Quantum energy of scalar vibrations on a three-dimensional net with coordination 6 and 7 at T = 1/4

The infinite net has sites A, B and C in each cell (r₁,r₂,r₃). The bonds are A–A(0,1,0), A–A(0,0,1), A–B(−1,0,0), A–C, A–C(0,−1,−1), B–B(0,1,0), B–B(0,0,1), B–C, B–C(0,−1,−1), C–C(0,0,1) and their translates, where a bare letter means cell 0. Each site has one displacement u, with mass 4 on A, B and 1 on C and a pinning energy (1/2)u². Bonds have energy ½κ(u − u′)², with κ = 1 on every bond. With ħ and Boltzmann's constant 1, bound W, the excess of the quantum over the classical mean energy per mode.

Bounds are rounded outwards (lower ones down, upper ones up), and the gaps between them come from the printed numbers.

W is the mean of g = T(y coth y − 1), y = 2√x, over the eigenvalues x = ω² of D, the matrix of force constants with each row divided by the mass of its site. As a sum of 2Tx/(x + ν²) over Matsubara frequencies ν, g(x) has derivatives of alternating sign. The absolute entries of D map the site weights (1, 1, 4) to (21/4, 21/4, 40), at most 10 times as much, so x ≤ 10, and pinning gives x ≥ 1/4.

Each of the two sites A and B has five springs to mass 4 and two springs to mass 1, so Dᵢᵢ = 2 and (D²)ᵢᵢ = 2² + 5×1/16 + 2×1/4 = 77/16.
Site C has four springs to mass 4 and two springs to mass 1, so Dᵢᵢ = 7 and (D²)ᵢᵢ = 7² + 4×1/4 + 2×1 = 52.

For k = 0, 1, …, the moments mₖ = ⟨xᵏ⟩ begin 1, 11/3, 493/24, 1727/12, 141919/128, 571183/64, 452563897/6144. The means of (10 − x)xᵏ begin 19/3, 129/8, 123/2, 126883/384, 34603/16, 95771783/6144. Those of (x − 1/4)xᵏ begin 41/12, 157/8, 4441/32, 411941/384, 4427545/512, 438855505/6144, and with both factors 349/24, 1839/32, 120979/384, 3195005/1536.

A Gauss, Radau or Lobatto rule replaces the spectrum by a few weighted nodes with the same moments up to order K, fixing none, one or both ends of x's range as nodes. The others are the roots of a polynomial that is orthogonal under the weight which vanishes at those ends. The rule integrates a Hermite interpolant of g, whose remainder has one sign, so rules with a node at 1/4 give lower bounds and the others upper bounds.
K = 1: Lobatto gives (76/117) g(1/4) + (41/117) g(10) ≈ 0.051 + 0.466, so W ≥ 0.517.
   Gauss gives g(11/3), so W ≤ 0.709.
K = 2: Radau gives 0.3781 g(1/4) + 0.6219 g(471/82) ≈ 0.0296 + 0.5899, so W ≥ 0.619.
   Radau gives 0.8497 g(387/152) + (511/3399) g(10) ≈ 0.468 + 0.200, so W ≤ 0.668.
K = 3: Lobatto gives 0.2467 g(1/4) + 0.6495 g(3.952) + 0.1038 g(10) ≈ 0.019 + 0.484 + 0.138, so W ≥ 0.641.
   Gauss, from the roots of 4088x² − 39512x + 60903, gives 0.7005 g(1.925) + 0.2995 g(7.741) ≈ 0.315 + 0.342, so W ≤ 0.657.
K = 4: Radau, from the roots of 410244x² − 4339315x + 8260941, gives 0.1079 g(1/4) + 0.63866 g(2.4898) + 0.2534 g(8.088) ≈ 0.0084 + 0.3460 + 0.2970, so W ≥ 0.6514.
   Radau, from the roots of 1193328x² − 10146824x + 14246505, gives 0.65000 g(1.7743) + 0.30159 g(6.7287) + 0.04841 g(10) ≈ 0.27463 + 0.31579 + 0.06444, so W ≤ 0.6549.

Gaps are relative to the last row's midpoint, W ≈ 0.654, and some odd K are skipped.
K | W ≥ | W ≤ | gap/W
5 | 0.6529 | 0.6542 | 0.20%
6 | 0.65358 | 0.65394 | 0.055%
7 | 0.65367 | 0.65380 | 0.020%
8 | 0.653739 | 0.653778 | 0.0060%
10 | 0.6537621 | 0.6537662 | 0.00063%
12 | 0.65376370 | 0.65376420 | 7.6×10⁻⁵%
These rules and 16 exact moments took 0.1 s. The Wigner–Kirkwood series begins 11/9 − 493/270 + 13816/2835 − 141919/9450 ≈ −10.75, with growing terms. Over a range of T, K = 8 gives:
T | W ≥ | W ≤
1 | 0.281022 | 0.281023
1/2 | 0.470021 | 0.470022
1/4 | 0.653739 | 0.653778
1/8 | 0.77326 | 0.77366
1/16 | 0.83555 | 0.83610

The derivatives of √x and ln x alternate too, so the K = 12 rules put the zero-point energy per mode at 0.898419 ≤ ⟨ω⟩/2 ≤ 0.898475. Applied to T ln(2 sinh y), which includes the classical T ln(ω/T), they give the whole free energy per mode, 0.89717 ≤ f ≤ 0.89730.